The bottom of a frustrated band on an infinite ladder with crossed diagonals

The operator cᵢ† puts a particle on site i. H is the sum of h over all shifts of the site numbers by multiples of 2. Enclose the lowest one-particle energy E₀ for
  (a) h = (c₁†c₂ − c₁†c₃ + c₁†c₄ − c₂†c₃ − c₂†c₄ + h.c.) − c₂†c₂
  (b) h = (2c₁†c₂ + 2c₁†c₃ + 2c₁†c₄ + 2c₂†c₃ − c₂†c₄ + h.c.) + 2c₁†c₁
  (c) h = (−c₁†c₂ + 2c₁†c₃ − c₁†c₄ − c₂†c₃ + 2c₂†c₄ + h.c.) − c₁†c₁ − c₂†c₂
  (d) h = (c₁†c₂ + c₁†c₃ + c₁†c₄ + 2c₂†c₃ + c₂†c₄ + h.c.)

Bounds are rounded outwards (lower ones down, upper ones up). Percentages come from the rounded numbers as printed.

(a) For amplitudes that gain a phase z = exp(ik) per cell, H becomes
  [−z − z⁻¹, 1 + z − z⁻¹]
  [1 + z⁻¹ − z, −1 − z − z⁻¹]
Making every hopping negative can only lower E₀, as replacing ψ by |ψ| shows. The least ratio Hψ/ψ of any positive ψ is then a lower bound (Barta). With all hoppings negative and z = 1, (6, 7) goes to (−33, −39), so E₀ ≥ −39/7 ≥ −5.58.

With the true signs, and x = cos k in [−1, 1], the leading minors of H + 3.8 are
  −2x + 3.8 ≥ 1.8, least at x = 1
  8x² − 13.2x + 5.64 ≥ 0.195, least at x = 0.825
The last is never negative and the others are positive, so by Sylvester's criterion E₀ ≥ −3.8. But det(H + 3.7) = 8x² − 12.8x + 4.99 is −0.13 at x = 0.8, so a level lies below −3.7.

Hence −3.8 ≤ E₀ ≤ −3.7, a gap of 3.1% of the upper bound's depth below the spectrum's mean (at −1/2). Numerically (uncertified) E₀ ≈ −3.7404, so the lower bound has 60% of the slack.

(b) Now H(z) is
  [2 + 2z + 2z⁻¹, 2 + 2z + 2z⁻¹]
  [2 + 2z⁻¹ + 2z, −z − z⁻¹]
With all hoppings negative and z = 1, (1, 1) goes to (−8, −8), so E₀ ≥ −8.

With the true signs, the leading minors of H + 5.3 are
  4x + 7.3 ≥ 3.3, least at x = −1
  −24x² − 9.4x + 34.69 ≥ 1.29, least at x = 1
So E₀ ≥ −5.3. But det(H + 5.2) = −24x² − 9.6x + 33.44 is −0.16 at x = 1, so a level lies below −5.2.

Hence −5.3 ≤ E₀ ≤ −5.2, a gap of 1.6% of the upper bound's depth below the spectrum's mean (at 1). Numerically E₀ ≈ −5.2111, so the lower bound has 89% of the slack.

(c) Now H(z) is
  [−1 + 2z + 2z⁻¹, −1 − z − z⁻¹]
  [−1 − z⁻¹ − z, −1 + 2z + 2z⁻¹]
With all hoppings negative and z = 1, (1, 1) goes to (−8, −8), so E₀ ≥ −8.

With the true signs, the leading minors of H + 6 are
  4x + 5 ≥ 1, least at x = −1
  12x² + 36x + 24 ≥ 0, least at x = −1
So E₀ ≥ −6. The determinant reaches 0. The bounds meet, so E₀ = −6.

(d) Now H(z) is
  [z + z⁻¹, 1 + z + 2z⁻¹]
  [1 + z⁻¹ + 2z, z + z⁻¹]
With all hoppings negative and z = 1, (1, 1) goes to (−6, −6), so E₀ ≥ −6.

With the true signs, the leading minors of H + 4 are
  2x + 4 ≥ 2, least at x = −1
  −4x² + 10x + 14 ≥ 0, least at x = −1
So E₀ ≥ −4. The determinant reaches 0. The bounds meet, so E₀ = −4.